Uncertainty principles compared for a three-term power-law potential in two dimensions

(a) A particle in two dimensions has H = −∇² + V with V = r³/2 − r/4 + 16/r² (ħ²/2m = 1). E₀ is its lowest energy with angular momentum ℓ = 3. Find which inequalities for the kinetic energy T bound E₀, and how well.
(b) As in (a), with V = r³/2 − 2r + 16/r².

Bounds are rounded outwards (lower ones down, upper ones up). Gaps and percentages come from the rounded numbers as printed.

(a) Writing ψ = r³e^(3iθ)f(r) makes f a radial function in 8 dimensions, with ∇²f = f″ + 7f′/r and weight r⁷.

The radial field r^q has divergence (q + 7)r^(q − 1), so Cauchy–Schwarz gives 4T⟨r^(2q)⟩ ≥ (q + 7)²⟨r^(q − 1)⟩². The power means ⟨r^k⟩^(1/k) grow with k.

Hardy, q = −1. T ≥ 9⟨1/r²⟩, so H ≥ U = r³/2 − r/4 + 25/r², and
  r²(U − 97/10) = r⁵/2 − r³/4 − 97r²/10 + 25 = (r − 2)²(r³/2 + 2r² + 23r/4 + 5/4) + (81/20)(r − 20/9)² ≥ 0
gives E₀ ≥ 97/10 = 9.7.

Coulomb, q = 0. With s = 1/⟨1/r⟩, T ≥ 49/(4s²). But ⟨r⟩ ≥ s points the wrong way for −r/4, so the minimum of s³/2 − s/4 + 113/(4s²), about 10.51, is not shown to be a bound.

Heisenberg, q = 1. With s = √⟨r²⟩, T ≥ 16/s², while ⟨r³⟩ ≥ s³, ⟨r⟩ ≤ s and ⟨1/r²⟩ ≥ 1/s². So ⟨H⟩ ≥ F = s³/2 − s/4 + 32/s², and
  s²(F − 181/16) = s⁵/2 − s³/4 − 181s²/16 + 32 = s(s − 17/8)²(s²/2 + 17s/8 + 835/128) + (1745/256)(s − 13/6)² + 1975s/24576 + 7/9216 ≥ 0
gives E₀ ≥ 181/16 > 11.312.

Upper bound. The mean energy of any trial state is at least E₀. The state f = r² e^(−a²r²/2) has ⟨rⁿ⁺²⟩/⟨rⁿ⟩ = (n + 12)/(2a²) and ⟨r⟩ = 693√π/(512a), and kinetic energy 14a²/5. So ⟨H⟩ = 14a²/5 + 9009√π/(2048a³) − 693√π/(2048a) + 16a²/5, which has a minimum near a = 1.14, and a = 9/8 gives E₀ ≤ 567/160 + 1001√π/324 − 77√π/256 + 81/20 < 12.537.

So 11.312 ≤ E₀ ≤ 12.537, a gap of 24% of the height above the bottom of the well (5.14). Numerically (uncertified) E₀ ≈ 12.5160. On the same scale the lower bounds 9.700 and 11.312 miss it by 55% and 23%, and the upper by 0.41%.

(b) Hardy, q = −1. T ≥ 9⟨1/r²⟩, so H ≥ U = r³/2 − 2r + 25/r², and
  r²(U − 303/50) = r⁵/2 − 2r³ − 303r²/50 + 25 = (r − 13/6)²(r³/2 + 13r²/6 + 121r/24 + 9763/2700) + 2(r − 2)² + 77r/64800 + 2453/97200 ≥ 0
gives E₀ ≥ 303/50 = 6.06.

Coulomb, q = 0. With s = 1/⟨1/r⟩, T ≥ 49/(4s²). But ⟨r⟩ ≥ s points the wrong way for −2r, so the minimum of s³/2 − 2s + 113/(4s²), about 6.761, is not shown to be a bound.

Heisenberg, q = 1. With s = √⟨r²⟩, T ≥ 16/s², while ⟨r³⟩ ≥ s³, ⟨r⟩ ≤ s and ⟨1/r²⟩ ≥ 1/s². So ⟨H⟩ ≥ F = s³/2 − 2s + 32/s², and
  s²(F − 15/2) = s⁵/2 − 2s³ − 15s²/2 + 32 = (s − 9/4)²(s³/2 + 9s²/4 + 179s/32 + 401/64) + (1/64)(s − 63/16)² + 623/16384 ≥ 0
gives E₀ ≥ 15/2 = 7.5.

Upper bound. The state f = r² e^(−a²r²/2) has ⟨rⁿ⁺²⟩/⟨rⁿ⟩ = (n + 12)/(2a²) and ⟨r⟩ = 693√π/(512a), and kinetic energy 14a²/5. So ⟨H⟩ = 14a²/5 + 9009√π/(2048a³) − 693√π/(256a) + 16a²/5, which has a minimum near a = 1.08, and a = 13/12 gives E₀ ≤ 1183/360 + 18711√π/5408 − 2079√π/832 + 169/45 < 8.746.

So 7.500 ≤ E₀ ≤ 8.746, a gap of 26% of the height above the bottom of the well (4.71). Numerically (uncertified) E₀ ≈ 8.7096. On the same scale the lower bounds 6.060 and 7.500 miss it by 56% and 26%, and the upper by 0.77%.